Effective mass along ∇x from the ground state's density, in a hexagonal lattice with space group P312

In the infinite continuum, H = −∇² + (∇²√ρ)/√ρ has ground state √ρ, where

ρ = 1 − 0.15 C₁ − 0.08 C₂
C₁ = sin x − sin y − sin(x − y)
C₂ = cos(2x − y + z) + cos(x − 2y − z) + cos(x + y − z)

The coordinates are the phases of the reciprocal basis vectors, in which ∇² = ∂x² + ∂x∂y + ∂y² + 0.5∂z². For small k along ∇x the lowest band is φ|k|². Bound φ = m/m*, which is also a mean-field condensate's superfluid fraction at this density.

Bounds are rounded outwards (lower ones down, upper ones up). Percentages come from the printed numbers.

For periodic u, the state √ρ exp(iκ(x + u)) has energy κ²J, where J = ⟨ρ|∇(x + u)|²⟩ is a mean over the cell. The best u is exact to order κ², so φ = min J. Subdividing the cell proves 0.37 ≤ ρ ≤ 1.63, so φ ≥ 0.37. By Cauchy–Schwarz, any conserved current also gives a lower bound. A uniform one gives φ ≥ 1/⟨1/ρ⟩ ≥ 0.95. At fixed x, ρ averages to 1 − 0.15 sin x, so the best u(x) gives the harmonic mean of that, φ ≤ 0.989.

Any u has a residual r = ∇·ρ∇(x + u), and correcting it would lower J by exactly ⟨r (−∇·ρ∇)⁻¹ r⟩. Replacing ρ there by its extremes puts the minimum between J − R/0.37 and J − R/1.63, where R = ⟨r (−∇²)⁻¹ r⟩. These 21 waves are needed, with −∇²f = tf:

wave | t | mean square
f₁ = cos x | 1 | 1/2
f₂ = cos y + cos(x − y) | 1 | 1
f₃ = sin(2x − y + z) + sin(x + y − z) | 3.5 | 1
f₄ = sin x | 1 | 1/2
f₅ = sin y + sin(x − y) | 1 | 1
f₆ = cos x cos z | 1.5 | 1/4
f₇ = cos(y − z) + cos(x − y + z) | 1.5 | 1
f₈ = cos(y + z) + cos(x − y − z) | 1.5 | 1
f₉ = sin(2x − y) + sin(x + y) | 3 | 1
f₁₀ = sin 2x | 4 | 1/2
f₁₁ = sin 2y + sin(2x − 2y) | 4 | 1
f₁₂ = cos 2x cos z | 4.5 | 1/4
f₁₃ = cos(2y − z) + cos(2x − 2y + z) | 4.5 | 1
f₁₄ = cos(2y + z) + cos(2x − 2y − z) | 4.5 | 1
f₁₅ = sin(2x − y − 2z) + sin(x + y + 2z) | 5 | 1
f₁₆ = cos(3x − y + z) + cos(2x + y − z) | 7.5 | 1
f₁₇ = cos(3x − 2y + z) + cos(x + 2y − z) | 7.5 | 1
f₁₈ = cos(2x − 3y − z) + cos(x − 3y − z) | 7.5 | 1
f₁₉ = sin 3x | 9 | 1/2
f₂₀ = sin 3y + sin(3x − 3y) | 9 | 1
f₂₁ = sin(4x − 2y + 2z) + sin(2x + 2y − 2z) | 14 | 1

∇x·∇C₁ = f₁ − 0.5 f₂ and ∇x·∇C₂ = −1.5 f₃. So u = 0 has r = −0.15 f₁ + 0.075 f₂ + 0.12 f₃ and R = 0.15²×(1/2)/1 + 0.075²×1/1 + 0.12²×1/3.5 ≈ 0.02099, giving 0.943 ≤ φ ≤ 0.988, which gains nothing from below. Next vary u in f₁, f₂ and f₃.

−∇·(C₁∇f₁) = (1/4) f₅ − (3/4) f₉ + f₁₀
−∇·(C₂∇f₁) = −(1/4) f₇ + (1/2) f₁₄ + (5/4) f₁₆
−∇·(C₁∇f₂) = −(1/2) f₄ + (1/4) f₅ + (3/4) f₉ − f₁₁
−∇·(C₂∇f₂) = −(1/2) f₆ − (1/4) f₈ + f₁₂ + (1/2) f₁₃ + (5/4) f₁₇ + (5/4) f₁₈
−∇·(C₁∇f₃) = −2 f₆ + f₇ + (7/2) f₁₂ − (7/4) f₁₃ − (5/2) f₁₆ + (5/2) f₁₇
−∇·(C₂∇f₃) = (5/4) f₁₅ + (9/2) f₁₉ + (9/4) f₂₀ + (7/2) f₂₁

With coefficients c₁, c₂ and c₃, J = 1 + 0.15 c₁ − 0.15 c₂ − 0.24 c₃ + 0.5 c₁² + c₂² + 3.5 c₃². Near its minimum, u = −0.15 f₁ + 0.07 f₂ + 0.03 f₃ has J ≈ 0.97910 and
r = 0.005 f₂ + 0.015 f₃ − 0.00525 f₄ − 0.003 f₅ − 0.0118 f₆ + 0.0075 f₇ − 0.0014 f₈ + 0.02475 f₉ − 0.0225 f₁₀ − 0.0105 f₁₁ + 0.02135 f₁₂ − 0.005075 f₁₃ − 0.006 f₁₄ + 0.003 f₁₅ − 0.02625 f₁₆ + 0.01825 f₁₇ + 0.007 f₁₈ + 0.0108 f₁₉ + 0.0054 f₂₀ + 0.0084 f₂₁.
Then R ≈ 0.000668 (its largest parts being 31% from f₉, 14% from f₁₆ and 9.6% from f₃), so 0.9772 ≤ φ ≤ 0.9787. The best u has the symmetry of ∇x·∇ρ, and all such waves up to a cutoff give:

symmetrized waves in u | J ≤ | φ ≥ | φ ≤ | width/(1 − φ) | time
27 with t ≤ 3.5 | 0.97870 | 0.97774 | 0.97848 | 3.4% | 1 ms
62 with t ≤ 7 | 0.97853 | 0.97797 | 0.97841 | 2.0% | 2 ms
139 with t ≤ 11.5 | 0.978321 | 0.978271 | 0.978310 | 0.18% | 4 ms
310 with t ≤ 20 | 0.9783009 | 0.9782970 | 0.9783001 | 0.014% | 7 ms

So 1.0221812 ≤ m*/m ≤ 1.0221845. Second order in ρ − 1 gives 1 − 0.02099, which is provably too high, by about 3.3% of 1 − φ. Along ∇z, φ lies in [0.9985, 0.9986], so that direction is lighter.

Changing the modulation gives:

ρ | second order | certified φ
1 − 0.075 C₁ − 0.04 C₂ | 0.9948 | [0.9947, 0.9948]
1 − 0.08 C₂ | 0.9959 | [0.9958, 0.9959]
1 − 0.15 C₁ | 0.9831 | [0.9827, 0.9828]